Quantum Max Cut on a triangle-free graph with 13 vertices and 20 edges

On 13 qubits, hᵢⱼ = (1 − SWAPᵢⱼ)/2 projects on a singlet. Bound the top eigenvalue λ of Σ hᵢⱼ over the 20 edges 1–2, 1–7, 2–3, 2–6, 3–4, 3–8, 3–13, 4–5, 4–11, 5–6, 6–7, 6–11, 7–8, 7–10, 8–9, 9–10, 10–11, 10–13, 11–12, 12–13.

Bounds are rounded outwards (lower ones down, upper ones up). Percentages come from the printed bounds, and the share of λ that the matching achieves is rounded down.

Any state's score bounds λ from below. A maximum cut, {1,3,4,6,8,10,12} | {2,5,7,9,11,13}, misses 3–4, 3–8, and scores 18/2 as a product state. Singlets on the matching 2–6, 3–13, 4–5, 7–10, 8–9, 11–12 leave 1/4 on the other edges, and score 6 + 14/4 = 9.5.

From above, a star of d edges has Σh ≤ (d+1)/2, so the positive parts of 2⟨h⟩ − 1 form a fractional matching. Its dual, yᵢ + yⱼ ≥ 1 with y = 1/2 on every vertex, gives λ ≤ (20 + 6.5)/2 = 13.25.

Squares of Hermitian operators are nonnegative, and expand by h² = h and {hᵢⱼ, hᵢₖ} = (hᵢⱼ + hᵢₖ − hⱼₖ)/2. Images are under the 4 symmetries generated by (1 5 12 9)(2 4 13 8)(6 11 10 7).
  (3 − 2(h₁,₂ + h₁,₇))² = 9 − 6(h₁,₂ + h₁,₇) − 2h₂,₇, weight 45, 4 images
  (7 − 4h₁,₂ − 3(h₂,₃ + h₂,₆))² = 49 − 28h₁,₂ − 22.5(h₂,₃ + h₂,₆) − 6(h₁,₃ + h₁,₆) − 4.5h₃,₆, weight 16, 4 images
  (5 − 2(h₂,₃ + h₃,₄ + h₃,₈ + h₃,₁₃))² = 25 − 10(h₂,₃ + h₃,₄ + h₃,₈ + h₃,₁₃) − 2(h₂,₄ + h₂,₈ + h₂,₁₃ + h₄,₈ + h₄,₁₃ + h₈,₁₃), weight 36
  (8 − 4h₁,₇ − 3(h₆,₇ + h₇,₈ + h₇,₁₀))² = 64 − 30h₁,₇ − 24(h₆,₇ + h₇,₈ + h₇,₁₀) − 6(h₁,₆ + h₁,₈ + h₁,₁₀) − 4.5(h₆,₈ + h₆,₁₀ + h₈,₁₀), weight 15, 4 images
The weighted sum is ≥ 0, with constant 4×45×9 + 4×16×49 + 36×25 + 4×15×64 = 9496. Dropping non-edges, each coefficient of −h should reach 720:
  1–2, 4–5, 8–9, 12–13: 45×6 + 16×28 = 718, short by 2 each
  1–7, 5–6, 9–10, 11–12: 45×6 + 15×30 = 720
  2–3, 3–4, 3–8, 3–13: 16×22.5 + 36×10 = 720
  2–6, 4–11, 7–8, 10–13: 16×22.5 + 15×24 = 720
  6–7, 6–11, 7–10, 10–11: 2×15×24 = 720
Since h ≤ 1, λ ≤ (9496 + 8)/720 = 13.2.

Diagonalization certifies 11.8539 ≤ λ ≤ 11.8540. Measured from the lower end, the stars are 12% off and these squares 11%. At level k of a hierarchy, a semidefinite program finds the best sum of squares of degree-k polynomials in Paulis or swaps:
  Pauli level 1 (21 moments): λ ≤ 17.9227, 51% off
  swap level 1 (570 moments, 0.2 s): λ ≤ 12.3122, 3.9% off
  Pauli level 2 (570 moments, 0.9 s): λ ≤ 12.0784, 1.9% off
  swap level 1 plus products of two edges (2597 moments, 10 s): λ ≤ 11.8769, 0.19% off

Uncertified ⟨h⟩ at swap level 1 (in brackets, the top eigenstate), for one edge of each symmetry class: 0.75 (0.80) on 1–2, 0.63 (0.55) on 1–7, 0.56 (0.46) on 2–3, 0.56 (0.55) on 2–6, 0.58 (0.61) on 6–7. The relaxation puts 24.273 on the 78 pairs within {1…13}, where a total spin ≥ 1/2 allows (13 − 1)(13 + 3)/8 = 24. That constraint alone gives 12.2545, closing 13% of the gap.

Total spin 13/2 scores 0. For each lower total spin S, the top eigenvalue, and its bound from swap level 1 with ⟨hS²⟩ = S(S+1)⟨h⟩ imposed:
  S = 11/2, irrep [12,1], dimension 13 − 1 = 12: x/2 ≈ 3.323, where x² − 8x + 9 = 0; bound 3.323
  S = 9/2, irrep [11,2], dimension 78 − 13 = 65: 6.021; bound 6.275
  S = 7/2, irrep [10,3], dimension 286 − 78 = 208: 8.326; bound 8.717
  S = 5/2, irrep [9,4], dimension 715 − 286 = 429: 9.793; bound 10.453
  S = 3/2, irrep [8,5], dimension 1287 − 715 = 572: 11.043; bound 11.611
  S = 1/2, irrep [7,6], dimension 1716 − 1287 = 429: 11.854; bound 12.251
Only S = 1/2 has a bound reaching λ.

By the printed squares alone, the matching achieves 9.5/13.2 ≥ 71.9% of λ. With an integral matching the star formula would read (20 + 6)/2 = 13, which the squares miss but diagonalization confirms.